Weighted clusters for the spin-1/2 Heisenberg model in a field on the kagome lattice with fully connected hexagons, J = (1, 1, 1), h = 5

Spins 1/2 sit on the infinite kagome lattice with fully connected hexagons. Its 2D cell has three sites (A1 to A3), and A2(0,−1) is A2 shifted by (0,−1) cells. Each cell's 15 bonds form three symmetry classes:
class 1, J₁ = 1: A1–A2, A1–A2(0,−1), A1–A3, A1–A3(1,−1), A2–A3, A2–A3(1,0) (making a connected net)
class 2, J₂ = 1: A1–A2(−1,0), A1–A2(1,−1), A1–A3(1,0), A1–A3(0,−1), A2–A3(0,1), A2–A3(1,−1) (second neighbours, making separate nets)
class 3, J₃ = 1: A1–A1(1,0), A2–A2(1,−1), A3–A3(0,1) (diameters of the hexagons, making chains)
H = Σ J Sᵢ·Sⱼ − h Σ Sᶻᵢ counts each bond once, with h = 5 and ħ = 1. Bound the ground-state energy per site, e.

Bounds are rounded outwards (lower ones down, upper ones up), and a tiny safety margin can shift even round values. Gaps and percentages come from the printed numbers.

Let c₁, c₂, c₃ be the means of ⟨S·S⟩ over each class and m that of ⟨Sᶻ⟩ over the sites. Then e = 2c₁ + 2c₂ + c₃ − 5m. Let each bond take the field 0.5 |J| from each end. One bond splits by its total Sᶻ, with levels −0.75, 0.25, −0.25, 0.75. Term by term, e ≥ −5 × 0.75 = −3.7500.

Any state bounds e from above. These repeat a unit along the given cell vectors, perhaps with commuting or disjoint gates on top, so that interval arithmetic can evaluate them on the infinite lattice.
optimized unit | repeated by | e ≤
three unentangled spins | (1,0) (0,1) | −1.2916
three spins with 15 commuting gates exp(−iθSᶻSᶻ), one a bond, in local axes | (1,0) (0,1) | −1.3171
one 12-site cluster | (2,0) (0,2) | −1.3518
one 12-site cluster joined by three 4-site gates | (2,0) (0,2) | −1.3636

For Anderson's cluster bound, spread one cell's total couplings, 6 for c₁, 6 for c₂, 3 for c₃ and −15 for m, over the matching terms in a cluster, to make an operator W. Averaged over its symmetry copies, ⟨W⟩ = 3e in the ground state, so e ≥ λ/3 for its lowest eigenvalue λ. The weights can be tuned, and other terms added with weights that cancel over equivalent places, since neither changes that average. These are six of 50 clusters tried with tuned weights, each the best trade-off of bound and simplicity in its size range, except V, picked as a weaker contrast:
I, a 5-site simplex: A1, A3, A1(−1,0), A2(−1,0), A3(0,−1)
II, a 6-site simplex: A1, A3, A1(−1,0), A2(−1,0), A2(0,−1), A3(0,−1)
III, a tetrahedron with five of its 19 neighbours: A1, A3, A1(−1,0), A2(−1,0), A1(−1,1), A2(0,−1), A3(0,−1), A2(−1,−1), A3(1,−1)
IV, a 6-site simplex with six of its 24 neighbours: A1, A3, A1(−1,0), A2(−1,0), A2(0,−1), A3(0,−1), A2, A1(0,−1), A3(−1,0), A1(−1,1), A2(−1,−1), A3(1,−1)
V, a class-1 triangle with six of its twelve neighbours and three further sites: A1, A2, A3, A1(1,0), A1(−1,0), A3(0,1), A3(0,−1), A2(1,−1), A2(−1,1), A2(−1,−1), A1(−1,2), A3(2,−1)
VI, a tetrahedron with six of its 20 neighbours and four further sites: A1, A2, A1(1,0), A2(1,−1), A3(1,0), A3(1,−1), A1(0,1), A2(1,0), A2(0,−1), A1(1,−1), A1(0,−1), A2(0,1), A1(1,1), A2(1,−2)

The table has certified lower bounds on e, with the number of free weights in brackets. The gap is from a row's best bound to the best trial state's energy, relative to that energy's magnitude, 1.3636.
cluster | sites | bonds by class | equal weights | tuned weights | added pair terms | added three-site terms | gap | seconds
I | 5 | 4+4+2 | −1.5001 | −1.5001 (5) | −1.5001 (11) | −1.5001 (24) | 10% | 0.2
II | 6 | 6+6+3 | −1.4167 | none free | none free | none free | 3.9% | 0.2
III | 9 | 12+6+3 | −1.8814 | −1.4167 (3) | −1.4167 (7) | −1.4167 (14) | 3.9% | 0.7
IV | 12 | 18+12+3 | −1.8304 | −1.4167 (3) | −1.4167 (7) | −1.4167 (16) | 3.9% | 3
V | 12 | 12+6+6 | −2.1005 | −1.6886 (4) | −1.6876 (10) | −1.6805 (32) | 23% | 7
VI | 14 | 18+14+7 | −1.6981 | −1.4167 (13) | −1.4167 (43) | not run | 3.9% | 21
The 9 sites of III beat the 12 of V by 0.2638.

Number the sites of II from 1 to 6. Equal weights put 1 for c₁ on 1–2, 1–5, 2–4, 3–4, 3–6, 5–6; 1 for c₂ on 1–4, 1–6, 2–3, 2–5, 3–5, 4–6; 1 for c₃ on 1–3, 2–6, 4–5; −2.5 for m on 1, 2, 3, 4, 5, 6. For total Sᶻ = 0, 1, 2, 3, W's lowest levels are −2.2500, −3.7500, −4.2500, −3.7500, and no other sector goes below the least of them. Interval Cholesky factorization proves W ≥ −4.2501, so e ≥ −1.4167.

So −1.4167 ≤ e ≤ −1.3636, which is 0.0720 to 0.1251 below the unentangled state's −1.2916.
uncertified mean | optimum of cluster II | best trial state | difference × coefficient in e
c₁ | 0.0500 | 0.0592 | 0.0184
c₂ | 0.0500 | 0.0548 | 0.0096
c₃ | 0.0500 | 0.0750 | 0.0250
m | 0.3333 | 0.3333 | 0.0000
The last column adds up to 0.0530, which differs from cluster II's gap of 0.0531 owing to rounding.

Reusing cluster II, without added terms, at other values of h gives these bounds, beside its uncertified means:
h | e ≥ | c₁ | c₂ | c₃ | m
2 | −0.7501 | −0.11 | −0.11 | −0.11 | 0.11
3 | −0.9167 | −0.08 | −0.08 | −0.08 | 0.17
4 | −1.0834 | −0.04 | −0.04 | −0.04 | 0.23
6 | −1.7501 | 0.08 | 0.08 | 0.08 | 0.36
7 | −2.2501 | 0.25 | 0.25 | 0.25 | 0.50
9 | −3.2501 | 0.25 | 0.25 | 0.25 | 0.50
Used as a trial state at another h, the original ground state has energy e + (−m)(h − 5), which can't be below that row's bound. Since e ≤ −1.3636, h = 6 gives m ≤ (−1.7501 + 1.3636)/(−1) ≤ 0.387 and h = 4 gives m ≥ (−1.0834 + 1.3636)/1 ≥ 0.280.